Ground state of 9 logarithmic charges on the interval (0, 1) beside 2 fixed charges

9 classical unit charges move on the interval (0, 1), with the pair energy −ln|x − x′|. Each also has the energy U(x) = −(1/2) ln|x| − ln|x − 1|, from a charge 1/2 fixed at 0 and a charge 1 fixed at 1. Find the lowest energy E₀, and how close small clusters come to it from below.

Bounds are rounded outwards (lower ones down, upper ones up). Gaps come from the printed bounds.

With the order fixed, every term is convex, so the energy lies above its tangent plane and a stationary point is that sector's minimum. Following Stieltjes, let y = Π(x − x_i). The force on x_i from the other mobile charges is y″/(2y′), and must equal U′ = −(1/2)/x − 1/(x − 1). So (x² − x)y″ + (3x − 1)y′ vanishes at all 9 zeros of y, and is a multiple of y. The leading power fixes the factor as 99.

The operator acts as x ↦ 3x − 1, x² ↦ 8x² − 4x, x³ ↦ 15x³ − 9x², x⁴ ↦ 24x⁴ − 16x³, x⁵ ↦ 35x⁵ − 25x⁴, x⁶ ↦ 48x⁶ − 36x⁵, x⁷ ↦ 63x⁷ − 49x⁶, x⁸ ↦ 80x⁸ − 64x⁷, x⁹ ↦ 99x⁹ − 81x⁸. Matching powers from the top, each coefficient is the one before times −81/19, −16/9, −49/51, −9/16, −1/3, −4/21, −9/91, −1/24, −1/99, so y is proportional to the shifted Jacobi polynomial 92378x⁹ − 393822x⁸ + 700128x⁷ − 672672x⁶ + 378378x⁵ − 126126x⁴ + 24024x³ − 2376x² + 99x − 1, with zeros at 0.014, 0.074, 0.176, 0.31, 0.462, 0.618, 0.763, 0.882, 0.964.

The energy needs only symmetric functions. The discriminant Π(x_i − x_j)² is 2¹¹·3¹⁸·5⁸·7⁷·11⁻⁸·13⁻¹⁰·17⁻¹⁴·19⁻¹⁶, while |y(0)| = 2⁻¹·11⁻¹·13⁻¹·17⁻¹·19⁻¹ and |y(1)| = 5·11⁻¹·13⁻¹·17⁻¹·19⁻¹. So
E₀ = −5 ln 2 − 9 ln 3 − 5 ln 5 − 3.5 ln 7 + 5.5 ln 11 + 6.5 ln 13 + 8.5 ln 17 + 9.5 ln 19,
which lies between 53.703956 and 53.703957.

Cluster bounds, for comparison. Averaging over all subsets of m charges, E is 72/(m(m − 1)) times the mean energy of a subset in the weaker field tU, with t = (m − 1)/8. The same equation gives a subset's minimum, here for some of the m. The last column is the gap per pair, relative to the unit coupling.
m | t | polynomial | best positions | minimum | factor | lower bound | gap
2 | 1/8 | 209x² − 198x + 9 | 0.048, 0.899 | 0.65051 | 36 | 23.418 | 84%
3 | 1/4 | 209x³ − 297x² + 99x − 3 | 0.034, 0.461, 0.927 | 3.07412 | 12 | 36.889 | 47%
4 | 3/8 | 38171x⁴ − 72324x³ + 42066x² − 7524x + 171 | 0.026, 0.276, 0.652, 0.94 | 7.17636 | 6 | 43.058 | 30%
6 | 5/8 | … | 0.019, 0.139, 0.343, 0.583, 0.804, 0.954 | 20.53449 | 12/5 | 49.282 | 12%
8 | 7/8 | … | 0.016, 0.089, 0.213, 0.374, 0.551, 0.721, 0.864, 0.961 | 40.88196 | 9/7 | 52.562 | 3.2%